Ising model on the two-sublattice honeycomb lattice, with J₁, J₂, J₂′, J₃, J₄ and J₅′

The infinite two-sublattice honeycomb lattice consists of the integer points (x, y) with x − y ≡ 1 (type A) or 2 (type B) mod 3, with metric R² = x² + xy + y². Each site has a spin σ = ±1, and H = Σ J σᵢσⱼ, counting each pair once, with couplings labelled by symmetry class.

class | R² | example | pairs per site
1 | 1 | (1,0) to (0,1), A–B | 3/2
2 | 3 | (1,0) to (0,2), A–A | 3/2
2′ | 3 | (2,0) to (0,1), B–B | 3/2
3 | 4 | (1,0) to (−1,0), A–B | 3/2
4 | 7 | (−2,0) to (0,1), A–B | 3
5′ | 9 | (−1,0) to (2,0), B–B | 3/2

Bound the ground-state energy per site, E₀, for (J₁, J₂, J₂′, J₃, J₄, J₅′) = (5, 4, −2, −3, 1, −5), (−10, −3, −3, 2, 2, 2), (5, −2, 1, 1, −2, 1), (12, 12, 5, 6, −7, 8) and (3, 1, −1, −1, −1, 1).

With spatial averages C = ⟨σᵢσⱼ⟩, the energy per site is E = (3/2)J₁C₁ + (3/2)J₂C₂ + (3/2)J₂′C₂′ + (3/2)J₃C₃ + 3J₄C₄ + (3/2)J₅′C₅′. An inequality that holds in every state of a small cluster can be averaged over all the cluster's symmetry images. That makes it a linear constraint on these moments in any configuration, periodic or not. Below, a, b, c, … are the values on a cluster's sites, in order, and brackets give the classes of their pairs. Each step adds a constraint that the last optimum violates, and minimizes E again. The steps were picked from a wider search, with the final certificate known.

For (5, 4, −2, −3, 1, −5), E = (15/2)C₁ + 6C₂ − 3C₂′ − (9/2)C₃ + 3C₄ − (15/2)C₅′. Term by term, E ≥ −63/2 at the moments (C₁, C₂, C₂′, C₃, C₄, C₅′) = (−1, −1, 1, 1, −1, 1).
On the triangle a (−1,0), b (2,0), c (0,2) [bc in class 3; ac in 4; ab in 5′], ⟨(a−b+c)²⟩ = 3 − 2C₃ + 2C₄ − 2C₅′ ≥ 1, as the sum is odd, so L₁ = 1 − C₃ + C₄ − C₅′ ≥ 0. It was −2 at the last optimum; now linear programming gives E ≥ −51/2 at (−1, −1, 1, 1, 1, 1).
On the equilateral triangle a (1,0), b (−1,1), c (0,2) [all pairs in class 2], (a+b+c)² ≥ 1 gives L₂ = 1 + 3C₂ ≥ 0. It was −2; now E ≥ −43/2 at (−1, −1/3, 1, 1, 1, 1).
On (−1,0), (1,0), (0,1) [bc in 1; ac in 2′; ab in 3], (b+c−a)² ≥ 1 gives L₃ = 1 + C₁ − C₂′ − C₃ ≥ 0. It was −2; now E ≥ −37/2 at (−1, −1/3, 1, −1, −1, 1).
On (1,0), (3,1), (0,2) [ac in 2; ab, bc in 4], (a+b+c)² ≥ 1 gives L₄ = 1 + C₂ + 2C₄ ≥ 0. It was −4/3; now E ≥ −35/2 at (−1, −1/3, 1/3, −1/3, −1/3, 1).
On (0,−2), (1,0), (0,1) [bc in 1; ab in 4; ac in 5′], (b+c−a)² ≥ 1 gives L₅ = 1 + C₁ − C₄ − C₅′ ≥ 0. It was −2/3; now E ≥ −29/2 at (−1/3, −1/3, 1, −1/3, −1/3, 1).
The certificate is E + 29/2 = (3/2)L₁ + L₂ + 3L₃ + 3L₄ + (9/2)L₅ + (3/2)(1 − C₅′), in which no term is negative. From above, a search of periodic cells suggests σ = −1 only at (1,0), (0,2), with periods (3,0), (0,3) (6-site √3×√3 cell). Per cell 6 of 9, 6 of 9, 0 of 9, 6 of 9, 12 of 18 and 0 of 9 pairs are antiparallel, which matches the optimum, so E₀ = −29/2.
Relative to the ordering energy (a uniformly random configuration’s energy minus this one’s), 29/2, the gap went 117%, 76%, 48%, 28%, 21%, 0, and dropping one constraint reopens it to 14% (L₁), 14% (L₂), 21% (L₃), 28% (L₄) or 21% (L₅). For general couplings the multipliers are (3J₂′ − 3J₃)/2 on L₁, (2J₂ − J₁ − J₃ − 2J₄)/4 on L₂, −3J₂′/2 on L₃, (3J₁ + 3J₃ + 6J₄)/4 on L₄, (3J₁ + 3J₂′)/2 on L₅ and (3J₃ − 3J₁ − 6J₂′ − 3J₅′)/2 on (1 − C₅′). Varying J₅′ alone, the proof holds for J₅′ ≤ −4.

For (−10, −3, −3, 2, 2, 2), E = −15C₁ − (9/2)C₂ − (9/2)C₂′ + 3C₃ + 6C₄ + 3C₅′. With L₁ to L₅, E ≥ −36 at (1, 1, 1, −1, −1, −1).
On (0,−1), (1,0), (2,0) [bc in 1; ab in 2; ac in 4], (a−b+c)² ≥ 1 gives L₆ = 1 − C₁ − C₂ + C₄ ≥ 0. It was −2; now E ≥ −26 at (1, −1/3, 1, −1, −1/3, −1).
On the sites of L₃, (a+b−c)² ≥ 1 gives L₇ = 1 − C₁ − C₂′ + C₃ ≥ 0. It was −2; now E ≥ −20 at (1, −1/3, 1, 1, −1/3, −1).
On (1,0), (0,1), (0,2) [ab, bc in 1; ac in 2], (a−b+c)² ≥ 1 gives L₈ = 1 − 2C₁ + C₂ ≥ 0. It was −4/3; now E ≥ −18 at (1, 1, 1, 1, 1, −1).
On (−1,0), (1,0), (2,0) [bc in 1; ab in 3; ac in 5′], (a−b+c)² ≥ 1 gives L₉ = 1 − C₁ − C₃ + C₅′ ≥ 0. It was −2; now E ≥ −15 at (1, 1, −1, −1, 1, −1).
On (0,1), (3,1), (0,4) [all pairs in class 5′], (a+b+c)² ≥ 1 gives L₁₀ = 1 + 3C₅′ ≥ 0. It was −2; now E ≥ −14 at (1, 1, −1/3, −1/3, 1, −1/3).
The certificate is E + 14 = 6L₆ + (9/2)L₇ + (3/2)L₈ + (3/2)L₉ + (1/2)L₁₀. Take σ = −1 only where x − y ≡ 1, 2, 4, 5 mod 12 (8-site cell). Per cell 2 of 12, 4 of 12, 4 of 12, 6 of 12, 12 of 24 and 8 of 12 pairs are antiparallel, and the moments are (2/3, 1/3, 1/3, 0, 0, −1/3), so E₀ = −14.
Relative to the ordering energy, 14, the gap went 157%, 86%, 43%, 29%, 7.1%, 0, and dropping one constraint reopens it to 86% (L₆), 57% (L₇), 14% (L₈), 14% (L₉) or 7.1% (L₁₀). The simpler choice of σ = +1 everywhere has moments (1, 1, 1, 1, 1, 1), so the certificate's nonzero term is L₁₀ = 4, and it lies (1/2)·4 = 2 above the lower bound.

For (5, −2, 1, 1, −2, 1), E = (15/2)C₁ − 3C₂ + (3/2)C₂′ + (3/2)C₃ − 6C₄ + (3/2)C₅′. With L₁ to L₁₀, E ≥ −16 at (−1, 1, −1, −1, 1/3, −1/3).
On the sites of L₆, (b+c−a)² ≥ 1 gives L₁₁ = 1 + C₁ − C₂ − C₄ ≥ 0. It was −4/3; now E ≥ −12 at (−1, −1/3, −1, −1, 1/3, −1/3).
On (2,0), (0,1), (1,3) [ab in 2′; ac, bc in 4], (a+b−c)² ≥ 1 gives L₁₂ = 1 + C₂′ − 2C₄ ≥ 0. It was −2/3; now E ≥ −11 at (−1, 0, −1, −1, 0, −1/3).
On the sites of L₉, (a+b+c)² ≥ 1 gives L₁₃ = 1 + C₁ + C₃ + C₅′ ≥ 0. It was −4/3; now E ≥ −9 at (−1, 0, −1, 0, 0, 0).
On (1,0), (2,0), (0,1) [ab, ac in 1; bc in 2′], (a+b+c)² ≥ 1 gives L₁₄ = 1 + 2C₁ + C₂′ ≥ 0. It was −2; now E ≥ −8 at (−2/3, −1/3, 1/3, 0, 2/3, −1/3).
On (−1,0), (0,1), (0,2) [bc in 1; ab in 2′; ac in 4], (b+c−a)² ≥ 1 gives L₁₅ = 1 + C₁ − C₂′ − C₄ ≥ 0. It was −2/3; now E ≥ −15/2 at (−1/2, 0, 0, −1/2, 1/2, 0).
On a (1,0), b (2,0), c (−1,1), d (0,2), e (1,2) [ab, de in 1; ac, ad, cd in 2; be in 2′; ae, bd in 3; bc, ce in 4], ⟨(a+b−c+d+e)²⟩ = 5 + 4C₁ − 2C₂ + 2C₂′ + 4C₃ − 4C₄ ≥ 1, so L₁₆ = 2 + 2C₁ − C₂ + C₂′ + 2C₃ − 2C₄ ≥ 0. It was −1; now E ≥ −29/4 at (−1/2, 0, 0, 0, 1/2, −1/3).
On a (1,0), b (0,1), c (2,1), d (3,1), e (0,2) [ab, be, cd in 1; ac, ae, ce in 2; bc in 3; ad, de in 4; bd in 5′], ⟨(a+b−c−d+e)²⟩ = 5 + 6C₁ − 2C₂ − 2C₃ − 4C₄ − 2C₅′ ≥ 1, so L₁₇ = 2 + 3C₁ − C₂ − C₃ − 2C₄ − C₅′ ≥ 0. It was −1/6; now E ≥ −7 at (−5/9, 1/9, 1/9, −1/9, 1/3, −1/3).
The certificate is E + 7 = L₁₀ + (3/2)L₁₆ + (3/2)L₁₇. Take σ = −1 only at (0,−1), (1,0), (2,0), (−1,1), (1,2), (0,4), with periods (3,−3), (3,3) (12-site cell). Per cell 14 of 18, 8 of 18, 8 of 18, 10 of 18, 12 of 36 and 12 of 18 pairs are antiparallel, which matches the optimum, so E₀ = −7.
Relative to the ordering energy, 7, the gap went 129%, 71%, 57%, 29%, 14%, 7.1%, 3.6%, 0, and dropping one constraint reopens it to 7.1% (L₁₀), 7.1% (L₁₆) or 3.6% (L₁₇). For general couplings the multipliers are (2J₂ + 2J₂′ + 3J₅′ − J₁ − 2J₃ − 6J₄)/6 on L₁₀, (3J₁ − 12J₂ − 6J₂′ + 3J₃ + 18J₄)/4 on L₁₁, (2J₁ − J₂ − J₂′ + J₃ + 6J₄)/2 on L₁₄, (3J₁ − 6J₂′ + 3J₃ + 6J₄)/4 on L₁₅, (2J₂ + 2J₂′ + J₃ − J₁ − 6J₄)/4 on L₁₆ and (2J₂ + 2J₂′ − J₁ − 2J₃ − 6J₄)/2 on L₁₇. Varying J₂ alone, the proof holds for −7/2 ≤ J₂ ≤ −2.

For (12, 12, 5, 6, −7, 8), E = 18C₁ + 18C₂ + (15/2)C₂′ + 9C₃ − 21C₄ + 12C₅′. With L₁ to L₁₇, E ≥ −31 at (−1/2, −1/3, 0, −1/6, 1/2, −1/3).
On the sites of L₄, (a−b+c)² ≥ 1 gives L₁₈ = 1 + C₂ − 2C₄ ≥ 0. It was −1/3; now E ≥ −57/2 at (−1/3, −1/3, −1/3, −1/3, 1/3, −1/3).
On a (1,0), b (2,0), c (0,1), d (2,1), e (0,2) [ab, ac, bd, ce in 1; ad, ae, de in 2; bc in 2′; be, cd in 3], ⟨(a+b+c+d+e)²⟩ = 5 + 8C₁ + 6C₂ + 2C₂′ + 4C₃ ≥ 1, so L₁₉ = 2 + 4C₁ + 3C₂ + C₂′ + 2C₃ ≥ 0. It was −4/3; now E ≥ −1173/50 at (−7/15, −1/75, −1/75, −1/25, 37/75, −1/3).
On a (1,−1), b (−1,0), c (1,0), d (2,0), e (0,2) [ac, cd in 1; ce in 2; ab, ad in 2′; bc, de in 3; ae, be in 4; bd in 5′], ⟨(a+b+c+d−e)²⟩ = 5 + 4C₁ − 2C₂ + 4C₂′ − 4C₄ + 2C₅′ ≥ 1, so L₂₀ = 2 + 2C₁ − C₂ + 2C₂′ − 2C₄ + C₅′ ≥ 0. It was −4/15; now E ≥ −233/10 at (−1/3, −1/15, −1/15, −1/5, 7/15, −1/3).
On a (1,−1), b (1,0), c (2,0), d (0,1), e (2,1), f (0,2), g (1,2) [ab, bc, bd, ce, df, eg, fg in 1; be, bf, ef in 2; ac, ad, cd, cg, dg in 2′; bg, cf, de in 3; ae, af in 4; ag in 5′], ⟨(b+c+d+e+f+g−a)²⟩ = 7 + 10C₁ + 6C₂ + 2C₂′ + 6C₃ − 4C₄ − 2C₅′ ≥ 1, so L₂₁ = 3 + 5C₁ + 3C₂ + C₂′ + 3C₃ − 2C₄ − C₅′ ≥ 0. It was −2/15; now E ≥ −139/6 at (−1/3, −1/9, −1/9, −1/9, 4/9, −1/3).
The certificate is E + 139/6 = (25/6)L₁₀ + (5/2)L₁₂ + (13/2)L₁₈ + 3L₁₉ + (1/2)L₂₀ + L₂₁. Take σ = −1 only where 4x − y ≡ 1, 2, 8, 10, 13, 17 mod 18 (12-site cell). Per cell 12 of 18, 10 of 18, 10 of 18, 10 of 18, 10 of 36 and 12 of 18 pairs are antiparallel, which matches the optimum, so E₀ = −139/6.
Relative to the ordering energy, 139/6, the gap went 34%, 23%, 1.3%, 0.58%, 0, and dropping one constraint reopens it to 22% (L₁₀), 5.8% (L₁₂), 12% (L₁₈), 5.8% (L₁₉), 0.58% (L₂₀) or 0.58% (L₂₁). As C₂ = −1/9 − (1/18)L₁₀ + (1/6)L₁₂ + (1/3)L₁₈ + (1/2)L₁₉ − (1/6)L₂₀ − (1/3)L₂₁, any configuration within ε of E₀ has −1/9 − (1/3)ε ≤ C₂ ≤ −1/9 + (1/6)ε.

For (3, 1, −1, −1, −1, 1), E = (9/2)C₁ + (3/2)C₂ − (3/2)C₂′ − (3/2)C₃ − 3C₄ + (3/2)C₅′. With L₁ to L₂₁, E ≥ −231/46 at (−35/69, −19/69, 3/23, 25/69, 25/69, −1/3).
On the sites of L₈, (a+b+c)² ≥ 1 gives L₂₂ = 1 + 2C₁ + C₂ ≥ 0. It was −20/69; now E ≥ −19/4 at (−5/12, −1/6, 1/6, 5/12, 5/12, −1/3).
On the sites of L₁, (a+b−c)² ≥ 1 gives L₂₃ = 1 − C₃ − C₄ + C₅′ ≥ 0. It was −1/6; now E ≥ −9/2 at (−7/15, −1/15, 1/5, 1/3, 1/3, −1/3).
On a (−1,0), b (1,0), c (0,1), d (−2,2), e (0,2) [bc, ce in 1; be in 2; ac, ad, cd in 2′; ab, de in 3; ae, bd in 4], ⟨(b+c+e−a−d)²⟩ = 5 + 4C₁ + 2C₂ − 2C₂′ − 4C₃ − 4C₄ ≥ 1, so L₂₄ = 2 + 2C₁ + C₂ − C₂′ − 2C₃ − 2C₄ ≥ 0. It was −8/15; now E ≥ −277/66 at (−47/99, −5/99, 7/99, 1/99, 5/11, −1/3).
On a (1,0), b (2,0), c (0,1), d (3,1), e (0,2) [ab, ac, ce in 1; ae in 2; bc, bd in 2′; be in 3; ad, de in 4; cd in 5′], ⟨(a+b+c−d+e)²⟩ = 5 + 6C₁ + 2C₂ + 2C₃ − 4C₄ − 2C₅′ ≥ 1, so L₂₅ = 2 + 3C₁ + C₂ + C₃ − 2C₄ − C₅′ ≥ 0. It was −4/99; now E ≥ −109/26 at (−19/39, −1/39, 1/13, 1/39, 17/39, −1/3).
On (1,−3), (−2,0), (1,0) [all pairs in a further class 5, with R² = 9], (a+b+c)² ≥ 1 gives 1 + 3C₅ ≥ 0. On a (1,0), b (2,0), c (0,1), d (1,2), e (1,3) [ab, ac, de in 1; bc, bd, cd in 2′; ad in 3; be, ce in 4; ae in 5], ⟨(a+b+c−d−e)²⟩ = 5 + 6C₁ − 2C₂′ − 2C₃ − 4C₄ − 2C₅ ≥ 1, so 2 + 3C₁ − C₂′ − C₃ − 2C₄ − C₅ ≥ 0. Adding these two with weights 1 and 3 cancels C₅ and leaves L₂₆ = 7 + 9C₁ − 3C₂′ − 3C₃ − 6C₄ ≥ 0. It was −4/13; now E ≥ −25/6 at (−4/9, −1/9, 1/9, 0, 4/9, −1/3).
On a (1,0), b (2,0), c (0,1), d (3,1), e (0,2), f (1,2), g (1,3), add these lines, whose means follow the arrows:
  2fg + ab + ac + ef → 5C₁
  ae + eg → 2C₂
  bc − (bf + cf + df) → −2C₂′
  −dg → −C₃
  −(ad + bg + cg + de) → −4C₄
Over 2⁷ states the least sum is −4, so L₂₇ = 4 + 5C₁ + 2C₂ − 2C₂′ − C₃ − 4C₄ ≥ 0. It was −4/9; now E ≥ −4 at (−1/2, 0, 1/3, 1/6, 1/6, −1/3).
The certificate is E + 4 = (1/2)L₁₀ + (3/8)L₂₂ + (3/8)L₂₄ + (1/8)L₂₆ + (3/8)L₂₇. Take σ = −1 only where 4x − y ≡ 1, 4, 7, 10, 14, 17, 20, 23 mod 24 (16-site cell). Per cell 18 of 24, 12 of 24, 12 of 24, 10 of 24, 16 of 48 and 16 of 24 pairs are antiparallel, and the moments are (−1/2, 0, 0, 1/6, 1/3, −1/3), so E₀ = −4.
Relative to the ordering energy, 4, the gap went 26%, 19%, 13%, 4.9%, 4.8%, 4.2%, 0, and dropping one constraint reopens it to 13% (L₁₀), 2.5% (L₂₂), 4.2% (L₂₄), 1.4% (L₂₆) or 4.2% (L₂₇). The simpler choice of σ = −1 only at (0,−1), (1,0), (2,0), (−1,1), (1,2), (0,4), with periods (3,−3), (3,3) (12-site cell) has moments (−5/9, 1/9, 1/9, −1/9, 1/3, −1/3), so the certificate's nonzero term is L₂₄ = 4/9, and it lies (3/8)·(4/9) = 1/6 above the lower bound.

The searches whose results were kept took 1 s.